Eight protons and eight neutrons in the 0g9/2 shell with a Gaussian force: bounds on the lowest I = 10, T = 0 level

Eight protons and eight neutrons occupy one j = 9/2 orbit, a finite basis of 20 states, as in the simplest model of ⁹⁶Cd on a ⁸⁰Zr core. In MeV,
H = −2 n₀ − 1.53 n₁ − 1.62 n₂ − 1.55 n₃ − 1.08 n₄ − 1.57 n₅ − 0.67 n₆ − 1.79 n₇ − 0.34 n₈ − 3.09 n₉,
where n_J counts the pairs of angular momentum J = 0, …, 9 (isospin 1 for even J, 0 for odd). The pair energies come, scaled and rounded, from an attraction ∝ exp(−r²/μ²) that acts only in even partial waves, with μ = 2 in units of the oscillator length. Bound E, the lowest of the five levels with total spin I = 10 and isospin T = 0.

Bounds are rounded outwards (lower ones down, upper ones up), and the certificate's collected terms down. Gaps and percentages come from the printed numbers.

⟨H⟩ depends only on the mean n_J ≥ 0, so minimizing it under any conditions that every state obeys bounds E from below. There are 16·15/2 = 120 pairs, so E ≥ 120·(−3.09) = −370.8. Written as a sum over pairs, T² fixes Y = n₀ + n₂ + n₄ + n₆ + n₈ at T(T + 1)/2 + 3·16·14/8 = 84. Likewise I² fixes X = 2 n₁ + 6 n₂ + 12 n₃ + 20 n₄ + 30 n₅ + 42 n₆ + 56 n₇ + 72 n₈ + 90 n₉ at I(I + 1) + 16·14·j(j + 1) = 110 + 5544 = 5654. These sum rules give −223.59, at n₀ ≈ 50.47, n₈ ≈ 33.53 and n₉ = 36.

The square of the rank-k multipole operator (k = 2, …, 9) can't be negative. Recoupled into pairs, it is G_k = 16 + 2 Σ R_k(J) n_J ≥ 0, with R_k(J) = −10(−1)^J{9/2 9/2 J; 9/2 9/2 k} (a 6j symbol). The isovector one (k ≥ 1) is G′_k = 48 + 2 (Σ_(J even) − 3 Σ_(J odd)) R_k(J) n_J ≥ 0. The four holes form pairs too. In a channel of w = 2J + 1 (singlet) or 3(2J + 1) (triplet) states, reordering the operators counts h_J = n_J + w(1 − 2·16/20) ≥ 0 of them, so n₀ ≥ 9/5, n₁ ≥ 9/5, n₂ ≥ 9, n₃ ≥ 21/5, n₄ ≥ 81/5, n₅ ≥ 33/5, n₆ ≥ 117/5, n₇ ≥ 9, n₈ ≥ 153/5 and n₉ ≥ 57/5. The SO(5) quasi-spin Casimir gives n₀ = [(16 − v)(10 − v)/4 + t(t + 1)]/10 at seniority v and reduced isospin t. State counting allows (v, t) = (4, 0), so n₀ = 9/5.

Of these 28 inequalities the minimum violates 17. Each step imposes the violated one that raises the bound most. Only the closest runners-up are named, and bounds come from the unrounded minima.
1. G′₁ = 48 − (198 n₀ − 570 n₁ + 174 n₂ − 450 n₃ + 118 n₄ − 234 n₅ + 30 n₆ + 78 n₇ − 90 n₈ + 486 n₉)/99 is −199 there. Imposing G′₁ ≥ 0 gives E ≥ −173.32, at n₀ ≈ 33.35, n₁ ≈ 14.01, n₈ ≈ 50.65 and n₉ ≈ 21.99. In its place, G₉ (which was −85) would give −190.27, G′₃ (which was −149) would give −196.47 and n₅ ≥ 33/5 would give −204.43.
2. G₃ = 16 − (6006 n₀ + 4550 n₁ + 2093 n₂ − 555 n₃ − 2429 n₄ − 2709 n₅ − 1120 n₆ + 1568 n₇ + 2940 n₈ − 1764 n₉)/3003 is −109 there. Imposing G₃ ≥ 0 gives E ≥ −155.30, at n₀ ≈ 8.90, n₃ ≈ 15.80, n₄ ≈ 33.86, n₈ ≈ 41.24 and n₉ ≈ 20.20. In its place, G′₉ (which was −87) would give −156.17, G₉ (which was −28) would give −164.18 and n₆ ≥ 117/5 would give −164.86.
3. Imposing n₇ ≥ 9 gives E ≥ −148.11, at n₀ ≈ 6.50, n₃ ≈ 11.88, n₄ ≈ 37.19, n₇ = 9, n₈ ≈ 40.32 and n₉ ≈ 15.12. In its place, G′₂ (which was −47) would give −152.92.
4. Imposing n₅ ≥ 33/5 gives E ≥ −146.65, at n₀ ≈ 7.67, n₃ ≈ 6.80, n₄ ≈ 35.56, n₅ = 33/5, n₇ = 9, n₈ ≈ 40.77 and n₉ ≈ 13.60. In its place, n₆ ≥ 117/5 would give −147.21.
5. Imposing n₆ ≥ 117/5 gives E ≥ −145.74, at n₀ ≈ 9.82, n₃ ≈ 6.80, n₄ ≈ 19.09, n₅ = 33/5, n₆ = 117/5, n₇ = 9, n₈ ≈ 31.69 and n₉ ≈ 13.60. In its place, G₄ (which was −31) would give −146.01.
6. G₉ = 16 − (92378 n₀ − 75582 n₁ + 50388 n₂ − 27132 n₃ + 11628 n₄ − 3876 n₅ + 969 n₆ − 171 n₇ + 19 n₈ − n₉)/46189 is −4.4 there. Imposing G₉ ≥ 0 gives E ≥ −145.44, at n₀ ≈ 8.64, n₁ ≈ 2.49, n₃ ≈ 3.99, n₄ ≈ 20.71, n₅ = 33/5, n₆ = 117/5, n₇ = 9, n₈ ≈ 31.24 and n₉ ≈ 13.92. In its place, n₀ ≤ 9/5 would give −145.46.
7. Imposing n₀ ≤ 9/5 gives E ≥ −145.33, at n₀ = 9/5, n₁ ≈ 1.24, n₂ ≈ 13.08, n₃ ≈ 5.40, n₄ ≈ 13.59, n₅ = 33/5, n₆ = 117/5, n₇ = 9, n₈ ≈ 32.13 and n₉ ≈ 13.76. In its place, G₇ (which was −20) would give −145.36.
8. Imposing n₄ ≥ 81/5 gives E ≥ −145.07, at n₀ = 9/5, n₁ ≈ 3.72, n₂ = 485/44, n₃ ≈ 2.60, n₄ = 81/5, n₅ = 33/5, n₆ = 117/5, n₇ = 9, n₈ ≈ 31.58 and n₉ ≈ 14.08. In its place, G₆ (which was −2.8) would give −145.20.
9. Imposing n₃ ≥ 21/5 gives E ≥ −144.82, at n₀ = 9/5, n₁ ≈ 2.31, n₂ = 485/44, n₃ = 21/5, n₄ = 81/5, n₅ = 33/5, n₆ = 117/5, n₇ = 9, n₈ ≈ 31.58 and n₉ ≈ 13.89. In its place, G′₂ (which was −1.3) would give −145.00.
Now all 28 hold, and G₃ and G₉ are no longer tight. For a certificate, subtract the conditions with rounded multipliers, collect terms, and give all 120 pairs the lowest coefficient:
H ≥ H − 0.22969 G′₁ − 0.69727 h₇ − 0.45636 h₅ − 0.25182 h₆ − 0.26364 (9/5 − n₀) − 0.26848 h₄ − 0.15727 h₃ − 1.5957 (Y − 84) − 0.010114 (X − 5654)
≥ 199.91358 − 2.87268 n₀ − 2.87269 n₁ − 2.87269 n₂ − 2.87269 n₃ − 2.87269 n₄ − 2.87269 n₅ − 2.87271 n₆ − 2.87269 n₇ − 2.87272 n₈ − 2.87270 n₉
≥ 199.91358 − 120·2.87272 ≥ −144.82.
Leaving out one group at a time, the linear program falls to −146.50 without the hole pairs, to −146.47 without the G′_k and to −145.26 without seniority, and can spare the even-rank G_k or the odd-rank G_k.

Trial states in this sector bound E from above. One of greatest G₂, with n_J ≈ 1.80, 2.28, 9.54, 4.25, 16.99, 7.16, 23.73, 9.35, 31.94, 12.96, gives E ≤ −142.26. The best I = 10, T = 0 vector in 30 determinants (30 ms), with n_J ≈ 1.80, 1.82, 9.19, 4.42, 17.50, 7.12, 24.71, 9.25, 30.80, 13.39, gives E ≤ −143.16. The best vector's excess of 1.66 MeV over −144.82 comes from the certificate's terms (multiplier times value in the unrounded state), led by 0.22969·2.25 for G′₁ (31%), 0.26848·1.30 for h₄ (21%), 0.25182·1.31 for h₆ (20%), 0.45636·0.520 for h₅ (14%) and 0.69727·0.249 for h₇ (10%). The other 4% is rounding and smaller terms.

For O of the form a†a†a† (T1) or a†a†a (T2), the three-body terms of O†O + OO† ≥ 0 cancel, which leaves 49 matrix conditions on the n_J, of size ≤ 10. Step 9 violates six, above all T2 at rank 7/2 and isospin 3/2. With all 49, a minimum (uncertified) has n_J ≈ 1.80, 2.03, 10.84, 4.58, 16.20, 6.60, 23.40, 9.18, 31.76, 13.60.
conditions | E ≥ | gap | time
sum rules | −223.59 | 4731% | <1 ms
linear program | −144.82 | 98% | 5 ms
+ T1 | −144.82 | 98% | 30 ms
+ T2 | −144.19 | 61% | 80 ms
Gaps to the upper bound are shares of the 1.70 MeV of binding below −141.46, the mean energy of all T = 0 states. So −144.19 ≤ E ≤ −143.16 MeV, with the lower bound from the T2 row, whose own certificate isn't printed.

Adding ⟨H⟩ ≤ −143.16 and extremizing each n_J encloses its mean in the true lowest state.
J | linear program | + T1, T2
0 | 1.80 to 1.80 | 1.80 to 1.80
1 | 1.80 to 2.82 | 1.80 to 2.73
2 | 9.00 to 11.03 | 9.00 to 10.88
3 | 4.20 to 5.29 | 4.20 to 5.28
4 | 16.20 to 18.77 | 16.20 to 18.59
5 | 6.60 to 7.84 | 6.60 to 7.77
6 | 23.40 to 25.91 | 23.40 to 25.68
7 | 9.00 to 10.69 | 9.00 to 10.38
8 | 30.60 to 32.26 | 30.60 to 32.22
9 | 12.71 to 13.90 | 12.83 to 13.64